Two spin-½ fermions in a double well, in one dimension

Two spin-½ fermions (ħ = m = 1) move in the continuum on the whole line, in the potential v(x) = −4.5 exp(−(x + 1)²/0.5625) − 4.5 exp(−(x − 1)²/0.5625). They have the softened dipolar repulsion w(r) = 2/(r² + 1)^(3/2). E is the lowest singlet, and E′ the lowest triplet.

Bounds, including those on v, orbital energies and Onsager's cost, are rounded outwards (lower ones down, upper ones up). Tabulated gaps come from the printed numbers.

Cutting the line at ±5 with Neumann conditions can only lower E, and v ≥ −0.001 outside. With one or two particles out there, their repulsion dropped and the rest bounded as below, the energy is at least −3.049 − 0.001 = −3.050 or −2 × 0.001 = −0.002. So a lower bound for |x| < 5 holds on the whole line, up to −3.050.

Inside the cuts, orbitals 1 to 3 have energies of at least −3.049, −2.712, −0.672. Dropping w gives E ≥ −2 × 3.049 = −6.098.

Onsager: w is positive definite, so the two particles with countercharges 0.8 and 0.8 at −1 and 1 have energy ≥ 0, self-terms included. In place of their repulsion, v gains 0.8w(|x + 1|) + 0.8w(|x − 1|), at a cost of ½(2 + 0.8² + 0.8²)w(0) + 0.64w(2) ≤ 3.395. The new levels inside the cuts give E ≥ −2 × 1.584 − 3.395 = −6.563, worse than dropping w.

A preliminary trial state gives E ≤ −5.57. Bazley's inequality w ≥ P[P(w + c)⁻¹P]⁻¹P − c holds for any projection P and shift c > 0. If P keeps the orbital products with energy under the cutoff −5.57 + c, all others stay at or above −5.57, and a finite matrix gives the bound. For the orbitals (1,1) alone, ⟨w⟩ ≈ 0.886 would become 1/0.3658 − 2 ≈ 0.734 at c = 2. The cutoff −3.57 keeps (1,1), (1,2), (1,3) and (2,2), where 1/(w + 2) ≈ [[0.366, 0, −0.024, −0.072], [0, 0.300, 0, 0], [−0.024, 0, 0.366, 0.035], [−0.072, 0, 0.035, 0.374]]. From unrounded entries and orbital energies, H becomes [[−5.2464, 0, 0.1382, 0.5383], [0, −4.4268, 0, 0], [0.1382, 0, −2.9535, −0.2304], [0.5383, 0, −0.2304, −4.6263]], which gives −5.579. The best trial state's main configurations in the first eight orbitals have these uncertified weights.
orbitals | energy | in that matrix's lowest state | in the best trial state
(1,1) | −2 × 3.049 = −6.098 | 0.7355 | 0.7311
(2,2) | −2 × 2.712 = −5.424 | 0.2564 | 0.2600
(1,3) | −3.049 − 0.672 = −3.721 | 0.0080 | 0.0084
(3,3) | −2 × 0.672 = −1.344 | left out | 0.0003
all others | – | 0.0001 | 0.0002

Rayleigh–Ritz with walls at ±5 gives upper bounds, and gaps are relative to w's effect, 0.521.
c | cutoff | Neumann states | lower | upper | gap | time
2 | −3.57 | 4 | −5.5788 | −5.5739 | 0.94% | 40 ms
5 | −0.57 | 18 | −5.57667 | −5.57614 | 0.10% | 50 ms
10 | 4.43 | 65 | −5.576549 | −5.576506 | 0.0083% | 50 ms
30 | 24.43 | 232 | −5.5765391 | −5.5765371 | 0.00038% | 0.10 s
So −5.5765391 ≤ E ≤ −5.5765371. Even without w, the enclosures of the orbital energies would leave a gap of 8.5×10⁻⁷. The trial state has ⟨w⟩ ≈ 0.322 and largest natural occupations 1.479, 0.520, 0.001, under 0.001, with 1.00 and 1.00 particles nearest to x = −1 and 1.

The same method encloses the other state.
state | bound without w (inside the cuts) | main orbitals and weight | lower | upper | minus E
lowest triplet | −5.761 | (1,2), 99% | −5.5076669 | −5.5076647 | [0.0688702, 0.0688744]

Other repulsions give:
w | E | E′ − E
0.2/(r² + 1)^(3/2) | [−6.01267, −6.01266] | [0.27979, 0.27981]
0.5/(r² + 1)^(3/2) | [−5.90626, −5.90625] | [0.21282, 0.21284]
1/(r² + 1)^(3/2) | [−5.76873, −5.76872] | [0.13923, 0.13925]
3/(r² + 1)^(3/2) | [−5.43177, −5.43176] | [0.03898, 0.03900]